The one-dimensional exponential model of [He–H–He]⁺

Four electrons on a continuous line repel by w(r) = exp(−r/3), in atomic units. Fixed nuclei of charges 2, 1 and 2 at x = −1.75, −0.25 and 1.75 attract each with v(x) = −2 exp(−|x + 1.75|/3) − exp(−|x + 0.25|/3) − 2 exp(−|x − 1.75|/3). E is the lowest singlet. Nuclear repulsion is not included.

Bounds, including those on v, orbital energies and Onsager's cost, are rounded outwards (lower ones down, upper ones up). Gaps and the percentage recovered come from the printed numbers.

Cutting the line at ±9 with Neumann conditions can only lower E, and v ≥ −0.289 outside. With one, two, three or four electrons out there, their repulsion dropped and the rest bounded as below, the energy is at least −6.883 − 0.289 = −7.172, −5.314 − 2 × 0.289 = −5.892, −2.981 − 3 × 0.289 = −3.848 or −4 × 0.289 = −1.156. So a lower bound for |x| < 9 holds on the whole line, up to −7.172.

At the nuclei, v(−1.75) = −2 − exp(−0.5) − 2 exp(−7/6) = −3.229, v(−0.25) = −2 exp(−0.5) − 1 − 2 exp(−2/3) = −3.240 and v(1.75) = −2 exp(−7/6) − exp(−2/3) − 2 = −3.136. Inside the cuts, orbitals 1 to 5 have energies of at least −2.981, −2.573, −2.051, −1.538, −1.177. Dropping w gives E ≥ −2 × 2.981 − 2 × 2.573 = −11.108.

Onsager: w is positive definite, so the four electrons with countercharges 1.2, 0.9 and 1.3 at −1.75, −0.25 and 1.75 have energy ≥ 0, self-terms included. In place of their repulsion, v becomes −0.8 exp(−|x + 1.75|/3) − 0.1 exp(−|x + 0.25|/3) − 0.7 exp(−|x − 1.75|/3), at a cost of ½(4 + 1.2² + 0.9² + 1.3²)w(0) + 1.08w(1.5) + 1.17w(2) + 1.56w(3.5) ≤ 5.712. The new levels inside the cuts give E ≥ −2 × 0.874 − 2 × 0.651 − 5.712 = −8.762, recovering 74% of w's effect (about 3.18).

A preliminary trial state gives E ≤ −7.93. Bazley's inequality w ≥ P[P(w + c)⁻¹P]⁻¹P − c holds for any projection P and shift c > 0. If P keeps the orbital products with energy under the cutoff −7.93 + 6c, all others stay at or above −7.93, and a finite matrix gives the bound. Projected singly, the pairs in the orbitals (1,1,2,2), even or odd under exchange, would trade means for harmonic means:
pair | number | ⟨w⟩ | 1/⟨1/(w + 0.1)⟩ − 0.1
(1,1) even | 1 | 0.690 | 0.637
(1,2) odd | 3 | 0.591 − 0.121 ≈ 0.470 | 0.432
(1,2) even | 1 | 0.591 + 0.121 ≈ 0.712 | 0.663
(2,2) even | 1 | 0.576 | 0.476
First order is about −11.108 + 0.690 + 3 × 0.470 + 0.712 + 0.576 ≈ −7.720. The cutoff −7.33 keeps 111 singlets and gives −7.938. The best trial state's main configurations in the first eight orbitals have these uncertified weights.
orbitals | energy | in that matrix's lowest state | in the best trial state
(1,1,2,2) | −2 × 2.981 − 2 × 2.573 = −11.108 | 0.7839 | 0.7823
(1,2,2,3) | −2.981 − 2 × 2.573 − 2.051 = −10.178 | 0.1052 | 0.1049
(1,1,2,4) | −2 × 2.981 − 2.573 − 1.538 = −10.073 | 0.0897 | 0.0908
(1,1,3,3) | −2 × 2.981 − 2 × 2.051 = −10.064 | 0.0081 | 0.0083
(1,2,2,5) | −2.981 − 2 × 2.573 − 1.177 = −9.304 | 0.0029 | 0.0030
(1,2,3,4) | −2.981 − 2.573 − 2.051 − 1.538 = −9.143 | 0.0029 | 0.0029
(1,1,2,3) | −2 × 2.981 − 2.573 − 2.051 = −10.586 | 0.0025 | 0.0024
all others | – | 0.0048 | 0.0054

Rayleigh–Ritz with walls at ±9 gives upper bounds, and gaps are relative to w's effect, 3.18.
c | cutoff | Neumann states | lower | upper | gap | time
0.1 | −7.33 | 111 | −7.9374 | −7.9317 | 0.18% | 60 ms
0.3 | −6.13 | 295 | −7.9348 | −7.9321 | 0.085% | 0.14 s
0.7 | −3.73 | 1311 | −7.93338 | −7.93238 | 0.031% | 1.1 s
With fewer states, Neumann cuts at ±3 give −8.263 inside but only −9.653 outside, and walls there give −7.396. Neumann cuts at ±5 give −7.945 inside but only −7.979 outside, and walls there give −7.922. Altogether −7.93338 ≤ E ≤ −7.93238.

Moving the three nuclei gives:
spacings | nuclear repulsion | that plus E
0.5, 1 | 2w(0.5) + 2w(1) + 4w(1.5) = 5.5521 | [−3.5782, −3.5760]
1, 1.5 | 2w(1) + 2w(1.5) + 4w(2.5) = 4.3845 | [−4.1783, −4.1764]
1.5, 2 | 2w(1.5) + 2w(2) + 4w(3.5) = 3.485508 | [−4.44788, −4.44687]
2, 2.5 | 2w(2) + 2w(2.5) + 4w(4.5) = 2.7886 | [−4.5521, −4.5495]
3, 3.5 | 2w(3) + 2w(3.5) + 4w(6.5) = 1.8168 | [−4.5715, −4.5691]
The total falls at each step outwards.